Classical Heisenberg spins on the two-sublattice bcc lattice, with J₁ and J₂

The infinite two-sublattice bcc lattice consists of the integer points (x, y, z) with all three coordinates even (type A) or all odd (type B), with metric R² = x² + y² + z². Each site has a classical unit vector S in three dimensions, and H = Σ J Sᵢ·Sⱼ, counting each pair once, with couplings labelled by symmetry class.

class | R² | example | pairs per site
1 | 3 | (0,0,0) to (1,1,1), A–B | 4
2 | 4 | (0,0,0) to (2,0,0), A–A | 3/2

Bound the ground-state energy per site, E₀, for (J₁, J₂) = (1, 1), (−3, 1), (−2, 1) and (20, 19).

Decimal bounds are rounded outwards (lower ones down, upper ones up). Gaps come from the printed bounds.

The Luttinger–Tisza method relaxes |S| = 1 on every site to ⟨|S|²⟩ = 1 on average. The energy is then a quadratic form in Fourier modes, so E₀ ≥ min λ(k), where λ is the lowest eigenvalue of Λ = ½ Σ J e^(ik·r), summed over the separations r from one sublattice to another. Here k·r = ux + vy + wz, and the sublattices are those of (0,0,0) and (1,1,1). The nonzero upper entries are
Λ₁₁ = J₂(cos 2u + cos 2v + cos 2w)
Λ₁₂ = 4J₁ cos u cos v cos w

Symmetric points of the zone, with some exact eigenvalues, are:
k₁ = (0°, 0°, 0°)
k₂ = (90°, 0°, 0°): 0, J₂
k₃ = (90°, 90°, 0°): −J₂, 0
k₄ = (90°, 90°, 90°): −3J₂, 0

For (1, 1), in terms of each class's mean C = ⟨Sᵢ·Sⱼ⟩, the energy per site is E = 4C₁ + (3/2)C₂ ≥ −11/2. A squared sum of the spins a, b, c, … of a cluster is never negative, and averaging it over the cluster's symmetry images constrains these means. Brackets give the classes of its pairs. Elaborate squares can do better than simple ones, but are listed only where they match the best bound from λ.
On the tetrahedron a (0,0,0), b (2,0,0), c (2,2,0), d (0,0,2) [ab, ad, bc in class 2; ac, bd in a further class 3, with R² = 8; cd in a further class 5, with R² = 12], ⟨|b + 3c − 3a − d|²⟩ = 20 + 6C₂ − 20C₃ − 6C₅, so 10 + 3C₂ − 10C₃ − 3C₅ ≥ 0. On the tetrahedron a (0,0,0), b (2,0,0), c (2,2,0), d (0,0,2) [ab, ad, bc in 2; ac, bd in 3; cd in 5], ⟨|3a + b − 3c − d|²⟩ = 20 − 6C₂ − 20C₃ + 6C₅, so 10 − 3C₂ − 10C₃ + 3C₅ ≥ 0. On a (0,0,0), b (2,0,0), c (0,2,0), d (1,1,1), e (0,0,2) [ad, bd, cd, de in 1; ab, ac, ae in 2; bc, be, ce in 3], ⟨|3a + b + c + 4d + e|²⟩ = 28 + 48C₁ + 18C₂ + 6C₃, so 14 + 24C₁ + 9C₂ + 3C₃ ≥ 0. Adding these three with weights 3, 3 and 20 cancels C₃ and C₅ and leaves 340 + 480C₁ + 180C₂ ≥ 0, or L₁ = 17 + 24C₁ + 9C₂ ≥ 0. So E + 17/6 = (1/6)L₁ ≥ 0.
In floating point, λ = −2.7720, 0, −1, −3 at the symmetric points. The least found is −3, at k₄. That is weaker than the bound so far. The eigenvector at (90°, 90°, 90°) would need |S|² = (2, 0) on the sublattices.
Lyons and Kaplan fix ⟨|S|²⟩ on each type of site, so a shift of Λ’s diagonal that sums to zero costs unit spins nothing. Adding 1/6 on A and −1/6 on B lifts the least λ to −17/6, at k₁ and k₄.
Collinear spins at azimuth k·r + φ on the site at r (one φ for each sublattice), with k = (0°, 0°, 0°), φ = (0°, 180°), all at polar angle 90° (as whenever none is given), have C = (−1, 1) and E = −5/2. Coplanar spins with k = (90°, −90°, −90°), φ = (0°, 180°) and polar angles (131.8°, 0°) have C = (−0.66653, −0.11147) and E ≤ −2.8333. So −17/6 ≤ E₀ ≤ −2.8333. Relative to the size of the upper bound, the gaps were 94% (bonds) and 0.0012% (squares, at the level of rounding).

For (−3, 1), E = −12C₁ + (3/2)C₂ ≥ −27/2.
On (0,0,0), (2,0,0), (1,1,1) [ac, bc in 1; ab in 2], ⟨|a + b − 2c|²⟩ = 6 − 8C₁ + 2C₂, so L₂ = 3 − 4C₁ + C₂ ≥ 0. So E + 21/2 = (3/2)L₂ + 6(1 − C₁) ≥ 0.
Here λ = −10.5934, 0, −1, −3 at the symmetric points. The least found is −10.5934, at k₁. That is weaker than the bound so far. The eigenvector at (0°, 0°, 0°) would need |S|² = (0.88, 1.12) on the sublattices.
Adding −3/2 on A and 3/2 on B lifts the least λ to −21/2, at k₁.
Collinear spins with k = (0°, 0°, 0°), φ = (0°, 0°) have C = (1, 1) and E = −21/2. So E₀ = −21/2. The gaps were 29% (bonds) and 0 (squares).

For (−2, 1), E = −8C₁ + (3/2)C₂ ≥ −19/2. Better, E + 13/2 = (3/2)L₂ + 2(1 − C₁) ≥ 0.
Here λ = −6.6394, 0, −1, −3 at the symmetric points. The least found is −6.6394, at k₁. That is weaker than the bound so far. The eigenvector at (0°, 0°, 0°) would need |S|² = (0.82, 1.18) on the sublattices.
Adding −3/2 on A and 3/2 on B lifts the least λ to −13/2, at k₁.
Collinear spins with k = (0°, 0°, 0°), φ = (0°, 0°) have C = (1, 1) and E = −13/2. So E₀ = −13/2. The gaps were 46% (bonds) and 0 (squares).

For (20, 19), E = 80C₁ + (57/2)C₂ ≥ −217/2.
On the sites of L₂, ⟨|a + b + 2c|²⟩ = 6 + 8C₁ + 2C₂, so L₃ = 3 + 4C₁ + C₂ ≥ 0. So E + 343/6 = (17/6)L₁ + 3L₃ ≥ 0.
Here λ = −56.4250, 0, −19, −57 at the symmetric points. The least found is −57, at k₄. A grid of N steps along each reciprocal period misses at most B(2π/N)²/8, where B sums bounds on Λ's second derivatives in those phases. With B = 117, the grids N = 8, 64, 8192 (refined only where needed, in interval arithmetic) each have the least λ = −57, and so prove E₀ ≥ −66.1, −57.15, −57.0001. The eigenvector at (90°, 90°, 90°) would need |S|² = (2, 0) on the sublattices.
Adding 43/100 on A and −43/100 on B lifts the least λ to −56.5702, at k₁. With B = 117, the grid N = 8192 has the least λ = −56.5702, and so proves E₀ ≥ −56.5703.
Collinear spins with k = (0°, 0°, 0°), φ = (0°, 180°) have C = (−1, 1) and E = −103/2. Coplanar spins with k = (90°, 90°, −90°), φ = (0°, 180°) and polar angles (134.6°, 0°) have C = (−0.702153, −0.013962) and E ≤ −56.5701. So −56.5703 ≤ E₀ ≤ −56.5701. The gaps were 92% (bonds), 1.1% (squares), 0.76% (Luttinger–Tisza) and 0.00035% (Lyons–Kaplan, all from the grid and rounding).